Rydberg blockade on a 20-site patch of the triangular lattice, at detuning Δ = 6

20 atoms sit on a triangular grid of spacing 1 (dots are empty):
 .   1   2   3   4   .
   5   6   7   8   9
10  11  12  13  14  15
  16  17  18  19  20
A radius of 1.3 blockades 44 pairs. No such pair may be doubly excited. In units of half the Rabi frequency, H = −Σ σˣᵢ − Δk on the allowed configurations, where k counts excited atoms and Δ = 6. Bound the lowest energy E₀.

Bounds, including those on Hψ/ψ, ⟨k⟩ and the cliques' levels, are rounded outwards (lower ones down, upper ones up). Widths come from the printed bounds.

Keeping the blockade only inside the cliques {1,5,6}, {2,3,7}, {4,8,9}, {10,11,16}, {12,17,18}, {13,19}, {14,15,20} enlarges the space, which can only lower the energy. Each clique is then a superatom whose drive grows as √size, with lowest level −(6 + √(36 + 4×3))/2 > −6.465 and −(6 + √(36 + 4×2))/2 > −6.317, so E₀ ≥ −6×6.465 − 6.317 = −45.107.

Off-diagonal elements are ≤ 0, so E₀ ≥ min Hψ/ψ for any ψ > 0 (Barta). The N(k) configurations with k excitations leave at most F(k) atoms free to be excited. Take ψ = 2.2ᵏ. Then Hψ/ψ (last column) is lowest for an excited set that leaves the most free:
k | N | such a set | its free atoms | F | −k/2.2 − 6k − 2.2F ≥
0 | 1 | {} | {1…20} | 20 | −44
1 | 20 | {1} | {3,4,7…20} | 16 | −41.66
2 | 146 | {1,10} | {3,4,7,8,9,12,13,14,15,17,18,19,20} | 13 | −41.51
3 | 488 | {1,10,17} | {3,4,7,8,9,13,14,15,19,20} | 10 | −41.37
4 | 769 | {1,3,9,20} | {10,11,12,13,16,17,18} | 7 | −41.22
5 | 525 | {1,3,9,10,20} | {12,13,17,18} | 4 | −41.08
6 | 120 | {2,5,12,15,16,19} | {4,8} | 2 | −43.13
7 | 5 | {1,3,9,10,13,17,20} | {} | 0 | −45.19
So this ψ gives E₀ ≥ −45.19. From above, ψ = 20ᵏ weights the rows by N×400ᵏ, mostly k = 6 (5.66%) and k = 7 (94.28%). The unrounded weights give ⟨k⟩ ≥ 6.942, so E₀ ≤ −(6 + 2/20)⟨k⟩ ≤ −42.34.

Now let ψ be any function of k. Barta gives E₀ ≥ −44.23 if every ratio r(k) = ψ(k+1)/ψ(k) has F(k)r(k) ≤ 44.23 − 6k − k/r(k−1). Rounding each down:
  r(0) = 44.23/20 → 2.211
  r(1) = (44.23 − 6 − 1/2.211)/16 → 2.361
  r(2) = (44.23 − 12 − 2/2.361)/13 → 2.414
  r(3) = (44.23 − 18 − 3/2.414)/10 → 2.498
  r(4) = (44.23 − 24 − 4/2.498)/7 → 2.661
  r(5) = (44.23 − 30 − 5/2.661)/4 → 3.087
  r(6) = (44.23 − 36 − 6/3.087)/2 → 3.143
and finally 44.23 − 42 − 7/3.143 ≈ 0.0028 ≥ 0. This is a tridiagonal eigenproblem with squared off-diagonals (k+1)F(k) = 20, 32, 39, 40, 35, 24, 14. Rayleigh's upper bound replaces F(k) by its mean (k+1)N(k+1)/N(k), giving 20, 2²×146/20 ≈ 29.2, 3²×488/146 ≈ 30.1, 4²×769/488 ≈ 25.2, 5²×525/769 ≈ 17.1, 6²×120/525 ≈ 8.23, 7²×5/120 ≈ 2.04.

Or each excited atom brings its own factor:
atoms | neighbours | factor | true occupation ≈
1, 4 | 1: {2,5,6} | 2.24 | 0.24
10, 15 | 10: {5,11,16} | 3.14 | 0.49
16, 20 | 16: {10,11,17} | 2.5 | 0.49
2, 3 | 2: {1,3,6,7} | 2.5 | 0.49
5, 9 | 5: {1,6,10,11} | 2.5 | 0.49
17, 19 | 17: {11,12,16,18} | 3.14 | 0.49
18 | 18: {12,13,17,19} | 0.41 | <0.0001
6, 8 | 6: {1,2,5,7,11,12} | 2.24 | 0.24
7 | 7: {2,3,6,8,12,13} | 1.94 | <0.0001
11, 14 | 11: {5,6,10,12,16,17} | 0.41 | <0.0001
12, 13 | 12: {6,7,11,13,17,18} | 2.5 | 0.49
Of the 2074 configurations, none is worse than the first of these three:
  {1,4,7,11,14,18} excited, none free: −36 − 2/2.24 − 1/1.94 − 3/0.41 ≥ −44.726
  none excited, all free: −4×2.24 − 8×2.5 − 1.94 − 4×3.14 − 3×0.41 ≥ −44.690
  {2,5,8,12,15,16,19} excited, none free: −42 − 4/2.5 − 1/2.24 − 2/3.14 ≥ −44.684
So E₀ ≥ −44.726, against −45.19 with one factor.

Barta's and Rayleigh's bounds, each optimized separately, with parameters counted after symmetry and widths relative to the 1.2913 that driving provably gains below −42:
  ψ(k), from the two tridiagonal eigenvalues (7 parameters): [−44.2278, −42.3620], 144%
  a factor per excited atom (11 parameters): [−44.6840, −43.1373], 120%
  × a function of k (17 parameters): [−43.4927, −43.1373], 28%
  × a factor per free atom (28 parameters, 0.1 s): [−43.3204, −43.1856], 10%
  × pair factors at distance 2 in the blockade graph (52 parameters, 0.8 s): [−43.3011, −43.2717], 2.3%
  eigenvector (all 2074 configurations): [−43.2914, −43.2913]

Eigenvectors also give E₀ ≥ −41.5941 at Δ = 5.75 and −44.9927 at 6.25. By concavity in Δ, the ground state's ⟨k⟩ lies between 4(43.2913 − 41.5941) = 6.7888 and 4(44.9927 − 43.2913) = 6.8056. So a measurement finds one of the 5 maximum independent sets with probability ≥ ⟨k⟩ − 6 ≥ 0.7888 (numerically 0.81).